Which occupied and virtual blocks of T1 and T2 matter: 6 electrons in 6 orbitals of carbon disulfide with its S1–C–S3 angle at 115°

Carbon disulfide (CS₂, SMILES S=C=S, with its heavy atoms numbered from the left), with its S1–C–S3 angle set to 115°. It lies in the yz plane. Bond lengths in Å: S1–C, C–S3 1.55. We keep 6 electrons in 6 localized RHF/cc-pVDZ orbitals, and freeze the other 32. Filled in the mean field: 1 = σ(S1–C), 2 = πx(S1–C), 3 = π(S1–C). Empty: 4 = πx*(S1–C–S3), 5 = σ*(S1–C–S3), 6 = σ*(S1–C).

H = Σ h_pq E_pq + ½ Σ (pq|rs)(E_pq E_rs − δ_qr E_ps), where E_pq = a_p†a_q + b_p†b_q, and a and b annihilate up and down electrons. Our bounds are for this finite model, defined by these rounded integrals, with h_pq = h_qp, (pq|rs) = (qp|rs) = (rs|pq) and all others zero. Repulsion integrals under 8 were replaced by their mean field. All energies are in millihartree.
h11 = −3359, h22 = −2470, h33 = −2469, h44 = −2031, h55 = −2034, h66 = −2186, h13 = −44, h15 = 90, h16 = −11, h24 = −20, h35 = −55, h36 = −53, h56 = 60
(11|11) = 706, (11|22) = 449, (11|33) = 446, (11|44) = 445, (11|55) = 455, (11|66) = 556, (22|22) = 429, (22|33) = 385, (22|44) = 348, (22|55) = 331, (22|66) = 419, (33|33) = 424, (33|44) = 335, (33|55) = 358, (33|66) = 417, (44|44) = 436, (44|55) = 407, (44|66) = 397, (55|55) = 449, (55|66) = 400, (66|66) = 510
(12|12) = 50, (13|13) = 53, (14|14) = 28, (15|15) = 33, (16|16) = 109, (23|23) = 21, (24|24) = 76, (25|25) = 8, (26|26) = 25, (34|34) = 12, (35|35) = 77, (36|36) = 32, (45|45) = 18, (46|46) = 27, (56|56) = 25
(11|15) = −44, (11|16) = −56, (11|24) = −41, (11|35) = −30, (11|36) = 38, (11|56) = 31, (22|13) = 13, (22|15) = −8, (22|16) = 25, (22|24) = 37, (22|35) = 32, (22|56) = 14, (33|13) = 18, (33|16) = 16, (33|24) = 22, (33|35) = 38, (33|36) = 8, (44|13) = −12, (44|15) = −20, (44|16) = −70, (44|24) = −65, (44|35) = −51, (44|36) = 27, (44|56) = 14, (55|15) = −22, (55|16) = −72, (55|24) = −58, (55|35) = −60, (55|36) = 29, (55|56) = 17, (66|13) = −13, (66|15) = −17, (66|16) = −24, (66|36) = 13, (66|56) = 12
(12|14) = −20, (12|26) = 14, (12|34) = 11, (12|46) = 29, (13|15) = −13, (13|16) = 31, (13|24) = 19, (13|35) = 30, (13|56) = 24, (14|26) = 13, (14|34) = −8, (14|46) = −21, (15|16) = 14, (15|24) = 13, (15|36) = 8, (15|56) = −22, (16|24) = 67, (16|35) = 64, (16|36) = −25, (23|45) = 10, (24|35) = 59, (24|36) = −20, (34|46) = 8, (35|36) = −19

We want the energy E of the lowest singlet to within 0.15, using only some blocks of the three-index conditions. A block takes each factor from one class of the mean field's orbitals: occupied (o), {1,2,3}; virtual (v), {4,5,6}. The variational 2-RDM (two-electron reduced density matrix) lower bound, or bootstrap, is a semidefinite program. Its unknowns are the one- and two-body moments (expectation values), and it minimizes ⟨H⟩ under conditions that the true state meets. The moments that it finds, the minimizer, need not be those of any state. They can be taken real, and averaged over spin rotations and the changes of orbitals' signs that leave H unchanged. We start with the sum rules ⟨N⟩ = 6, ⟨E_pq N⟩ = 6⟨E_pq⟩ and ⟨S²⟩ = 0, and with ⟨O†O⟩ ≥ 0 for every O that removes two electrons (the P condition), adds two (Q) or moves one (G). At each step we try further conditions, shortlist them, and from that list keep the cheapest that meets the target, or else the cheapest that gains at least three quarters as much as the best. A new block can be a matrix of its own, or share one with other blocks, which adds the entries between them. If it joins the last matrix that we kept, we count only the rise in cost.

For orbital 1, say, α1 = a1†a1, β1 = b1†b1, α1′ = 1 − α1, n1 = E11, m1 = 2 − n1, and S1 is its spin. A configuration lists the number of electrons in each orbital. The upper bound comes from a trial state, here the lowest singlet eigenvector, at −10225.771. Its main configurations, with their weights rounded down, are 222000 93.4%, 211110 1.6%, 220020 1.0%, 202200 0.78%, 121011 0.49%, 112101 0.48%. Numbers are computed in floating point unless they are called proved. Proved bounds are rounded outwards. Unproved energies and gains can be off by 1 in their last digit, as we round them so that they add up. Working uses the printed numbers, an expectation value given without working uses the unrounded moments, and a 0 may be a small number rounded.

Step 1. P, Q and G give −10229.869, which leaves a gap of 4.098. We show a few of the moments, rounded, in units of 10⁻⁴. We mostly pick ones that differ a lot from the trial state's, or that a test below depends on.
moment | meaning | trial state | minimizer
m1n6 | holes in σ(S1–C) times electrons in σ*(S1–C) | 219 | 299
m2n4 | holes in πx(S1–C) times electrons in πx*(S1–C–S3) | 645 | 744
n4n6 | electrons in πx*(S1–C–S3) times electrons in σ*(S1–C) | 92 | 183
S2·S3 | spin correlation of πx(S1–C) and π(S1–C) | −9 | 32
S3·S4 | spin correlation of π(S1–C) and πx*(S1–C–S3) | 9 | −39
E61² | a pair from σ(S1–C) to σ*(S1–C) | −950 | −1095
E52E43 | electrons from πx(S1–C) to σ*(S1–C–S3) and from π(S1–C) to πx*(S1–C–S3) | 1144 | 1625
Against the trial state, the minimizer changes the terms of H that move no electrons by +6.37. Among the others, it saves most on moving a pair from σ(S1–C) to σ*(S1–C) (−1.59), then two electrons from πx(S1–C) and π(S1–C) to πx*(S1–C–S3) and σ*(S1–C–S3) (−1.45), then two electrons from σ(S1–C) and πx(S1–C) to πx*(S1–C–S3) and σ*(S1–C) (−1.15).
With K = n4 + n5 + n6 electrons excited, ⟨K(K − 1)⟩/⟨K⟩ would be 1 for double excitations alone. It is 1.03 in the trial state and 1.27 in the minimizer, whose excitations come in larger bunches.

To find the numbered tests, we scan thousands of simple three-index inequalities at the minimizer, and pick a few that it breaks, favouring short ones with a large estimated gain.

Erdahl's T2 condition is ⟨O†O + OO†⟩ ≥ 0 for any sum O of products of a creator followed by two annihilators. The three-body terms cancel.
(1) This tests the amplitude for moving a pair from πx*(S1–C–S3) to σ*(S1–C) with the T2 operators u = b6†a2a4, v = b4†a2a6 and w = b4†a4a6, writing (u,v) for ⟨u†v + vu†⟩.
(u,u) = ⟨α2α4β6′ + α2′α4′β6⟩ = ⟨α4 − α2′α4 + α2′β6 − α4β6⟩ = 269 − 260 + 49 − 50 = 8
(v,v) = ⟨α2β4′α6 + α2′β4α6′⟩ = ⟨α6 + α2′β4 − α2′α6 − β4α6⟩ = 143 + 111 − 44 − 50 = 160
(w,w) = ⟨α4β4′α6 + α4′β4α6′⟩ = ⟨β4 − α4β4 + α4α6 − β4α6⟩ = 269 − 110 + 41 − 50 = 150
(u,v) = ⟨−a6†b6†b4a4⟩ = −49
(u,w) = ⟨a6†b6†b4a2⟩ = −3
(v,w) = ⟨−a4†a2β4 + a4†a2α6⟩ = −79 + 6 = −73
For O = 5u + 2v + w, (O,O) = 25(8) + 4(160) + 150 + 20(−49) + 10(−3) + 4(−73) = −312, which is impossible. The trial state gives 251.

T1 is like T2, but for products of three annihilators.
(2) This tests the amplitude for moving two electrons from πx(S1–C) and πx*(S1–C–S3) to σ(S1–C) and σ*(S1–C) with the T1 operators u = a1a3a6, v = a2a3a4 and w = a2a4a6.
(u,u) = ⟨α1α3α6 + α1′α3′α6′⟩ = ⟨α6 + α1′α3′ − α1′α6 − α3′α6⟩ = 143 + 30 − 94 − 73 = 6
(v,v) = ⟨α2α3α4 + α2′α3′α4′⟩ = ⟨α4 + α2′α3′ − α2′α4 − α3′α4⟩ = 269 + 81 − 260 − 86 = 4
(w,w) = ⟨α2α4α6 + α2′α4′α6′⟩ = ⟨α2′ − α2′α4 − α2′α6 + α4α6⟩ = 271 − 260 − 44 + 41 = 8
(u,v) = ⟨a1†a6†a4a2⟩ = −6
(u,w) = ⟨a2†a4†a3a1⟩ = −6
(v,w) = ⟨a6†a3α2′ − a6†a3α4⟩ = −25 − (−19) = −6
For O = u + v + w, (O,O) = 6 + 4 + 8 + 2(−6) + 2(−6) + 2(−6) = −18, which is impossible. The trial state gives 1.5.

A condition's cost is its number of Lagrange multipliers: one for an equation or inequality, and r(r + 1)/2 for each spin block with r rows, which makes 2034 for P, Q and G. Its least eigenvalue is that of its matrix at the current minimizer, in the moments' units, with a row for each distinct product of operators. Its gain is the rise in the bound when we add it and solve again.
condition | cost | least eigenvalue | gain
T1 on ooo | 37 | 9366 | 0.000
T1 on oov | 423 | −17 | 0.494
T1 on ovv | 423 | −19 | 0.563
T1 on vvv | 37 | 9354 | 0.000
T2 on o†oo | 423 | 33 | 0.000
T2 on o†ov | 1863 | −13 | 0.395
T2 on o†vv | 423 | 9350 | 0.000
T2 on v†oo | 423 | 9348 | 0.000
T2 on v†ov | 1863 | −16 | 0.591
T2 on v†vv | 423 | 23 | 0.000
We keep T1 on ovv, and the gap falls to 3.535.

Step 2. The unit is now 10⁻⁵.
moment | meaning | trial state | minimizer
m3 | holes in π(S1–C) | 6167 | 6840
m1m3 | holes in σ(S1–C) times holes in π(S1–C) | 738 | 1458
m3n5 | holes in π(S1–C) times electrons in σ*(S1–C–S3) | 7859 | 8931
m3n6 | holes in π(S1–C) times electrons in σ*(S1–C) | 2154 | 2968
E52E43 | electrons from πx(S1–C) to σ*(S1–C–S3) and from π(S1–C) to πx*(S1–C–S3) | 11442 | 13590
⟨K(K − 1)⟩/⟨K⟩ is 1.22, against 1.03 in the trial state.

(3) This tests the amplitude for moving a pair from σ*(S1–C–S3) to σ*(S1–C) with the T2 operators u = b6†a3a5, v = b5†a3a6 and w = b6†a5a6.
(u,u) = ⟨α3α5β6′ + α3′α5′β6⟩ = ⟨α5 − α3′α5 + α3′β6 − α5β6⟩ = 2962 − 2906 + 718 − 538 = 236
(v,v) = ⟨α3β5′α6 + α3′β5α6′⟩ = ⟨α6 + α3′β5 − α3′α6 − β5α6⟩ = 1455 + 1560 − 766 − 538 = 1711
(w,w) = ⟨α5α6β6′ + α5′α6′β6⟩ = ⟨β6 + α5α6 − α5β6 − α6β6⟩ = 1455 + 272 − 538 − 721 = 468
(u,v) = ⟨−a6†b6†b5a5⟩ = −571
(u,w) = ⟨−a6†a3α5 + a6†a3β6⟩ = −(−60) + 96 = 156
(v,w) = ⟨−a5†b5†b6a3⟩ = 148
For O = 3u + v − w, (O,O) = 9(236) + 1711 + 468 + 6(−571) − 6(156) − 2(148) = −355, which is impossible. The trial state gives 885.

(4) This tests the amplitude for moving two electrons from πx(S1–C) and πx*(S1–C–S3) to σ(S1–C) and σ*(S1–C) with the T1 operators u = a1a3a6, v = a2a3a4 and w = a3a5a6.
(u,u) = ⟨α1α3α6 + α1′α3′α6′⟩ = ⟨α6 + α1′α3′ − α1′α6 − α3′α6⟩ = 1455 + 281 − 910 − 766 = 60
(v,v) = ⟨α2α3α4 + α2′α3′α4′⟩ = ⟨α4 + α2′α3′ − α2′α4 − α3′α4⟩ = 2616 + 674 − 2538 − 703 = 49
(w,w) = ⟨α3α5α6 + α3′α5′α6′⟩ = ⟨α3′ − α3′α5 − α3′α6 + α5α6⟩ = 3420 − 2906 − 766 + 272 = 20
(u,v) = ⟨a1†a6†a4a2⟩ = −53
(u,w) = ⟨a5†a1α3′ − a5†a1α6⟩ = −9 − 42 = −51
(v,w) = ⟨−a5†a6†a4a2⟩ = −34
For O = u + v + w, (O,O) = 60 + 49 + 20 + 2(−53) + 2(−51) + 2(−34) = −147, which is impossible. The trial state gives 25.9.

From here on we list a block on its own only if its least eigenvalue is negative, and among the six lowest for single blocks. We try only a few shared matrices: up to five that add a block to the last matrix that we kept and, from step 3, up to two that pair new blocks of the other type, T1 or T2. Where there are more to choose from, we compare their least eigenvalues, and favour low ones. We solve with 12 conditions, and list 6.
condition | cost | least eigenvalue | gain
T1 on oov | 423 | −58 | 0.061
T2 on o†ov | 1863 | −27 | 0.031
T2 on v†ov | 1863 | −82 | 0.097
T1 on ovv and ooo in one matrix | 262 | −156 | 0.378
T1 on ovv and oov in one matrix | 1233 | −186 | 0.952
T1 on ovv and vvv in one matrix | 262 | −122 | 0.594
The last addition has cut the gain of T1 on oov from 0.494 to 0.061. We keep T1 on ovv and oov in one matrix, and the gap falls to 2.583.

Step 3. The unit is now 10⁻⁴.
moment | meaning | trial state | minimizer
m3 | holes in π(S1–C) | 617 | 677
n5 | electrons in σ*(S1–C–S3) | 536 | 584
m3n5 | holes in π(S1–C) times electrons in σ*(S1–C–S3) | 786 | 876
E52E43 | electrons from πx(S1–C) to σ*(S1–C–S3) and from π(S1–C) to πx*(S1–C–S3) | 1144 | 1318
E61E42 | electrons from σ(S1–C) to σ*(S1–C) and from πx(S1–C) to πx*(S1–C–S3) | −1306 | −1386

We solve with 12 conditions, and list 5.
condition | cost | least eigenvalue | gain
T2 on v†ov | 1863 | −2.5 | 0.045
T1 on ovv, oov and ooo in one matrix | 487 | −18 | 0.637
T1 on ovv, oov and vvv in one matrix | 487 | −19 | 0.710
T2 on o†ov and v†oo in one matrix | 3987 | −6.9 | 0.150
T2 on o†vv and v†ov in one matrix | 3987 | −5.8 | 0.126
We keep T1 on ovv, oov and vvv in one matrix, and the gap falls to 1.873.

Step 4.
moment | meaning | trial state | minimizer
m2 | holes in πx(S1–C) | 477 | 515
m3 | holes in π(S1–C) | 617 | 658
n4 | electrons in πx*(S1–C–S3) | 476 | 512
E42E53 | electrons from πx(S1–C) to πx*(S1–C–S3) and from π(S1–C) to σ*(S1–C–S3) | −2497 | −2574
E61E42 | electrons from σ(S1–C) to σ*(S1–C) and from πx(S1–C) to πx*(S1–C–S3) | −1306 | −1375
Against the trial state, the minimizer changes the terms of H that move no electrons by +3.98. Among the others, it saves most on moving two electrons from σ(S1–C) and πx(S1–C) to πx*(S1–C–S3) and σ*(S1–C) (−0.98), then two electrons from πx(S1–C) and π(S1–C) to πx*(S1–C–S3) and σ*(S1–C–S3) (−0.91), then a pair from π(S1–C) to σ*(S1–C–S3) (−0.85).

We solve with 10 conditions, and list 4.
condition | cost | least eigenvalue | gain
T2 on v†ov | 1863 | −0.75 | 0.008
T1 on ovv, oov, vvv and ooo in one matrix | 552 | −3.6 | 0.232
T2 on v†oo and v†ov in one matrix | 3987 | −2.4 | 0.059
T2 on o†ov and v†ov in one matrix | 7371 | −1.8 | 0.039
We keep T1 on ovv, oov, vvv and ooo in one matrix, and the gap falls to 1.641.

In one more step we solve with 8 conditions, but the one that we would keep narrows the gap by under 1%. We stop without it.

T2′ extends T2 by letting each of its two squares add its own single annihilators, on any of the same orbitals, to O.
These four additions cost 2695, and fall short of the target. For comparison, P, Q and G would leave 1.641 with all of T1 at a cost of 2695, or 0.174 with all of T2′ at a cost of 30201.

For the conditions that we kept, the Lagrange multipliers write H as a constant plus terms with nonnegative expectation values (a sum-of-squares certificate, too long to print). Rounding them and the trial state, checking in exact arithmetic and rounding the result outwards proves −10227.413 ≤ E ≤ −10225.770.
Evaluating the certificate in the trial state shows where the remaining gap is, rounded so as to add up: 0.071 in P, 0.153 in Q, 0.936 in G and 0.481 in T1 on ovv, oov, vvv and ooo in one matrix.